A one-dimensional atom A₃BC with contact forces

The real line holds three bosons A of mass 1 and charge −1, one particle B of mass 1 and charge 1 and a fixed centre C of charge 1. H = Σpᵢ²/2mᵢ + Σgᵢⱼδ(xᵢ − xⱼ) over ten pairs (ħ = 1), with the charges' products g(AA) = 1, g(AB) = −1, g(AC) = −1 and g(BC) = 1. Is A₃BC stable, and where is the bottom E of its spectrum?

Decimal bounds are rounded outwards (lower ones down, upper ones up). Percentages come from the printed bounds.

A pair of reduced mass μ has the cusp exp(−κ|x|), with κ = −μg: κ(AA) = −1 × 1/2 = −1/2, κ(AB) = 1 × 1/2 = 1/2, κ(AC) = 1 × 1 = 1 and κ(BC) = −1 × 1 = −1. So AB is bound at −½ × 1/2 × 1 = −1/4 and AC is bound at −½ × 1 × 1 = −1/2.

Share each particle's kinetic energy equally among its attractive pairs (two for A, three for B), which then have reduced masses μ(AB) = 6/5 and μ(AC) = 2. Dropping the AA and BC repulsion leaves E ≥ −Σμg²/2 = −24/5 = −4.8000.

Barta: E is at least the least Hψ/ψ of any positive ψ. The product ψ of the ten cusps cancels every δ, and decays in each gap at the rate a = Σκ of the pairs spanning it. With vᵢ = −∂ᵢ ln ψ/mᵢ, the ten orderings up to reflection have
ordering | a | v | Hψ/ψ = −Σ½mv²
AAABC | 1/2, 2, 9/2, 2 | −1/2, −3/2, −5/2, 5/2, 0 | −15/2
AAACB | 1/2, 2, 9/2, 1/2 | −1/2, −3/2, −5/2, 0, 1/2 | −9/2
AABAC | 1/2, 2, 1/2, 2 | −1/2, −3/2, 3/2, −3/2, 0 | −7/2
AABCA | 1/2, 2, 1/2, 1/2 | −1/2, −3/2, 3/2, 0, 1/2 | −5/2
AACAB | 1/2, 2, 0, 1/2 | −1/2, −3/2, 0, −1/2, 1/2 | −3/2
AACBA | 1/2, 2, 0, 1/2 | −1/2, −3/2, 0, −1/2, 1/2 | −3/2
ABAAC | 1/2, 0, 1/2, 2 | −1/2, 1/2, −1/2, −3/2, 0 | −3/2
ABACA | 1/2, 0, 1/2, 1/2 | −1/2, 1/2, −1/2, 0, 1/2 | −1/2
ACAAB | 1/2, 1/2, 0, 1/2 | −1/2, 0, 1/2, −1/2, 1/2 | −1/2
BAAAC | 1/2, 0, 1/2, 2 | −1/2, 1/2, −1/2, −3/2, 0 | −3/2
The least value, in AAABC, proves E ≥ −15/2 = −7.5000. The rate between AB and A₂C is 0, so ψ is not normalizable and is no trial state.

The v need not be a gradient. Squaring ∂ᵢ + mᵢvᵢ proves E ≥ −max Σ½mv² whenever the separation speeds of two neighbours, before and after their exchange, add up to at least −2g: −2 for AA, 2 for AB, 2 for AC and −2 for BC. The centre C keeps v = 0. The optimum rounds to this, with v reversed and negated in mirror images.
ordering | v | Σ½mv²
AAABC | 0, −0.15, −1.15, 1.3, 0 | 1.5175
AAACB | 0, −0.63, −1.63, 0, 0 | 1.5269
AABAC | −0.33, −1.33, −0.51, −0.96, 0 | 1.52975
AABCA | 0, −0.99, 0.99, 0, 1.04 | 1.5209
AACAB | −0.32, −1.32, 0, 0.37, 1.04 | 1.53165
AACBA | −0.41, −1.41, 0, −0.67, 0.66 | 1.52035
ABAAC | −1.14, −1.01, 0.17, −0.83, 0 | 1.51875
ABACA | −0.98, −0.61, −0.59, 0, 1.17 | 1.52475
ACAAB | −0.87, 0, 0.68, −0.32, 1.31 | 1.5189
BAAAC | −1, 0.87, −0.13, −1.13, 0 | 1.52535
In AABCA, for instance, AA has 2 × (−0.99) = −1.98, AB has 1.98 + 0.02 = 2 with ABACA, BC has −0.99 − 0.67 = −1.66 with AACBA and CA has 1.04 + 0.96 = 2 with AABAC. Hence E ≥ −1.53165.

For an upper bound, let the rate in a gap depend freely on the two groups that it separates: a = 0.69 for A–A₂BC, 0.91 for B–A₃C, 2.3 for C–A₃B, 2 for A₂–ABC, 0.72 for AB–A₂C, 1.2 for AC–A₂B and 3.8 for BC–A₃.
ordering | probability | v | Σ½mv² | contacts Σga
AAABC | 0.0087 | −0.69, −1.31, −1.8, 1.5, 0 | 3.841 | 0.69 + 2 − 3.8 + 2.3 = 1.19
AAACB | 0.0219 | −0.69, −1.31, −1.8, 0, 0.91 | 3.130 | 0.69 + 2 − 3.8 + 0.91 = −0.2
AABAC | 0.0275 | −0.69, −1.31, 0.8, −1.1, 0 | 2.021 | 0.69 − 2 − 1.2 − 2.3 = −4.81
AABCA | 0.0916 | −0.69, −1.31, 0.8, 0, 0.69 | 1.654 | 0.69 − 2 + 1.2 − 0.69 = −0.8
AACAB | 0.1158 | −0.69, −1.31, 0, −0.19, 0.91 | 1.528 | 0.69 − 2 − 0.72 − 0.91 = −2.94
AACBA | 0.1527 | −0.69, −1.31, 0, 0.03, 0.69 | 1.335 | 0.69 − 2 + 0.72 − 0.69 = −1.28
ABAAC | 0.0764 | −0.69, −0.03, −0.48, −1.1, 0 | 0.9587 | −0.69 − 0.72 + 1.2 − 2.3 = −2.51
ABACA | 0.2545 | −0.69, −0.03, −0.48, 0, 0.69 | 0.5918 | −0.69 − 0.72 − 1.2 − 0.69 = −3.3
ACAAB | 0.1930 | −0.69, 0, 0.48, −0.19, 0.91 | 0.7854 | −0.69 − 1.2 + 0.72 − 0.91 = −2.08
BAAAC | 0.0579 | −0.91, 0.19, −0.48, −1.1, 0 | 1.152 | −0.91 + 0.72 + 1.2 − 2.3 = −1.29
The unrounded entries give E ≤ −1.1111, and sums of 3, 8 and 24 such functions, with identical particles told apart and then symmetrized, give −1.1380, −1.1691 and −1.1845 (3.6 s).

Against E ≤ −1.1845, relative gaps are 305% for shared kinetic energy, 533% for Barta and 29% for the unrounded v, whose bound is −1.5229 (20 ms). Dropping the AA repulsion lowers that to −2.547. Dropping the BC repulsion lowers that to −1.790.

The same bound on the fragments gives thresholds of at least −1.2448 for A + A₂BC, at least −0.9445 for AB + A₂C, at least −0.9445 for AC + A₂B, at least −0.7918 for B + A₃C, at least −0.7763 for A₂ + ABC, at least −0.5736 for C + A₃B and 0 for BC + A₃. The upper bound is not below the value for A + A₂BC, so stability is left open.